A particle in a polyiamond of 35 triangles

·· ·· ▲A ·· ·· ·· ▲B ▼C ▲D ·· ··
·· ▲E ▼F ▲G ▼H ▲I ▼J ▲K ▼L ▲M ▼N
▲O ▼P ▲Q ▼R ▲S ▼T ▲U ▼V ▲W ▼X ··
·· ·· ▼Y ▲Z ▼a ▲b ▼c ▲d ▼e ▲f ··
·· ·· ·· ▼g ·· ▼h ·· ▼i ·· ·· ··

These equilateral triangles of side 1 are joined along their common edges. Bound the lowest eigenvalue λ₁ of the continuum −∇² with hard walls. Which corners limit the accuracy?

Bounds are rounded outwards (lower ones down, upper ones up), and the tabulated levels μ are rounded down. Gaps come from the printed bounds.

The area is 35√3/4, so Faber–Krahn gives λ₁ ≥ 1.198. Along the three lattice directions, chord lengths ℓ are at most (5, 5, 4) in I, J, S and T; (5, 4, 4) in K, U, V, W and a; (4, 4, 4) in b, c, d and e. Each chord costs at least π²/ℓ², |∇ψ|² is 2/3 of the three squared derivatives' sum, and no triangle, listed or not, has a smaller Σ1/ℓ² than the first, so λ₁ ≥ (2π²/3)(1/25 + 1/25 + 1/16) ≥ 0.9376.

Crouzeix–Raviart functions are linear on each triangle and match only at edge midpoints. Their lowest level μ obeys μu = 16u − 4s, where s sums u over the other edges of an edge's two triangles. By Collatz–Wielandt, the largest s/u for any positive u on the 42 inner edges bounds μ from below:

edge | u | s | s/u ≤
AF | 15 | 19 + 35 = 54 | 3.600
BC | 15 | 40 + 12 = 52 | 3.467
BJ | 40 | 15 + 65 + 65 = 145 | 3.625
CD | 12 | 15 + 29 = 44 | 3.667
DL | 29 | 12 + 56 + 35 = 103 | 3.552
EF | 19 | 15 + 18 + 35 = 68 | 3.579
EP | 18 | 19 + 14 + 32 = 65 | 3.612
FG | 35 | 15 + 19 + 39 + 55 = 128 | 3.658
GH | 39 | 35 + 55 + 51 = 141 | 3.616
GR | 55 | 35 + 39 + 53 + 75 = 202 | 3.673
HI | 51 | 39 + 65 + 82 = 186 | 3.648
IJ | 65 | 40 + 51 + 82 + 65 = 238 | 3.662
IT | 82 | 51 + 65 + 90 + 95 = 301 | 3.671
JK | 65 | 40 + 65 + 56 + 76 = 237 | 3.647
KL | 56 | 29 + 65 + 76 + 35 = 205 | 3.661
KV | 76 | 65 + 56 + 89 + 69 = 279 | 3.672
LM | 35 | 29 + 56 + 17 + 25 = 127 | 3.629
MN | 17 | 35 + 25 = 60 | 3.530
MX | 25 | 35 + 17 + 39 = 91 | 3.640
OP | 14 | 18 + 32 = 50 | 3.572
PQ | 32 | 18 + 14 + 53 + 32 = 117 | 3.657
QR | 53 | 55 + 32 + 32 + 75 = 194 | 3.661
QY | 32 | 32 + 53 + 30 = 115 | 3.594
RS | 75 | 55 + 53 + 90 + 77 = 275 | 3.667
ST | 90 | 82 + 75 + 77 + 95 = 329 | 3.656
Sa | 77 | 75 + 90 + 53 + 64 = 282 | 3.663
TU | 95 | 82 + 90 + 89 + 86 = 347 | 3.653
UV | 89 | 76 + 95 + 86 + 69 = 326 | 3.663
Uc | 86 | 95 + 89 + 68 + 63 = 315 | 3.663
VW | 69 | 76 + 89 + 39 + 49 = 253 | 3.667
WX | 39 | 25 + 69 + 49 = 143 | 3.667
We | 49 | 69 + 39 + 46 + 26 = 180 | 3.674
YZ | 30 | 32 + 53 + 23 = 108 | 3.600
Za | 53 | 77 + 30 + 23 + 64 = 194 | 3.661
Zg | 23 | 30 + 53 = 83 | 3.609
ab | 64 | 77 + 53 + 68 + 36 = 234 | 3.657
bc | 68 | 86 + 64 + 36 + 63 = 249 | 3.662
bh | 36 | 64 + 68 = 132 | 3.667
cd | 63 | 86 + 68 + 46 + 30 = 230 | 3.651
de | 46 | 49 + 63 + 30 + 26 = 168 | 3.653
di | 30 | 63 + 46 = 109 | 3.634
ef | 26 | 49 + 46 = 95 | 3.654

So μ ≥ 16 − 4×180/49 = 64/49, from We. Liu's bound 1/λ₁ ≤ 1/μ + (0.1893h)² allows for what such functions miss on triangles of side h. With h = 1 it gives λ₁ ≥ 1.247. From above, take a continuous piecewise linear ψ with these values on the lattice with h = 1/2, where dots lie on the wall:

             ·               ·   ·   ·
           ·   ·           ·   3   3   ·
         ·   2   ·   ·   ·   7   8   5   ·   ·   ·
       ·   3   6   8   9  12  13  11   6   2   ·
     ·   3   7  11  14  17  18  16  11   5   ·
   ·   2   5  10  15  18  19  18  13   7   ·
 ·   ·   ·   6  11  14  16  16  13   8   ·
           ·   5   8  10  10   9   7   3   ·
             ·   2   ·   4   ·   3   ·   ·   ·
               ·   ·   ·   ·   ·   ·
                 ·       ·       ·

With Σψ² = 5350 and Σψψ′ = 14348 over neighbouring pairs, λ₁ ≤ 32(16050 − 14348)/(16050 + 14348) ≤ 1.792. On finer meshes, the same two methods give:

h | edges | μ | lower | upper | gap/upper | time
1/2 | 189 | 1.543 | 1.521 | 1.781 | 15% | 20 ms
1/4 | 798 | 1.60577 | 1.600 | 1.692 | 5.4% | 30 ms
1/8 | 3276 | 1.6295 | 1.628 | 1.662 | 2.0% | 0.1 s
1/16 | 13272 | 1.6387 | 1.638 | 1.652 | 0.85% | 1.3 s (also bounding λ₂ to λ₅)

The finest mesh also proves λ₂ ≥ ρ = 3.06. For a normalized trial state u of energy Λ < ρ and a field σ with div σ = −Λu, let η² = ∫|σ − ∇u|². Lehmann–Goerisch gives 1/λ₁ ≤ 1/Λ + ρη²/(Λ²(ρ − Λ)).

degree | triangles | η² | lower | upper Λ | gap/upper | time
2 | 140 | 0.024 | 1.611 | 1.662 | 3.1% | 20 ms
4 | 140 | 0.0057 | 1.636 | 1.649 | 0.79% | 40 ms
2 | 284, graded | 0.00333 | 1.6405 | 1.64776 | 0.44% | 30 ms
4 | 428, graded | 2.74×10⁻⁵ | 1.644757 | 1.644817 | 0.0036% | 0.1 s

At a corner of angle θ, ψ grows as r to the power 180°/θ. With degree 4 and no grading, the small triangles that touch singular corners hold these shares of η²:

corner shared by | angle | exponent | share
bcdhi | 300° | 3/5 | 41.8%
Zabgh | 300° | 3/5 | 34.7%
BHIJ | 240° | 3/4 | 9.4%
WXef | 240° | 3/4 | 4.1%
AFGH | 240° | 3/4 | 2.8%
defi | 240° | 3/4 | 2.5%
DLMN | 240° | 3/4 | 2.3%
OPQY | 240° | 3/4 | 2.0%
the other two together | – | – | 0.1%

The rest of the mesh holds 0.3%.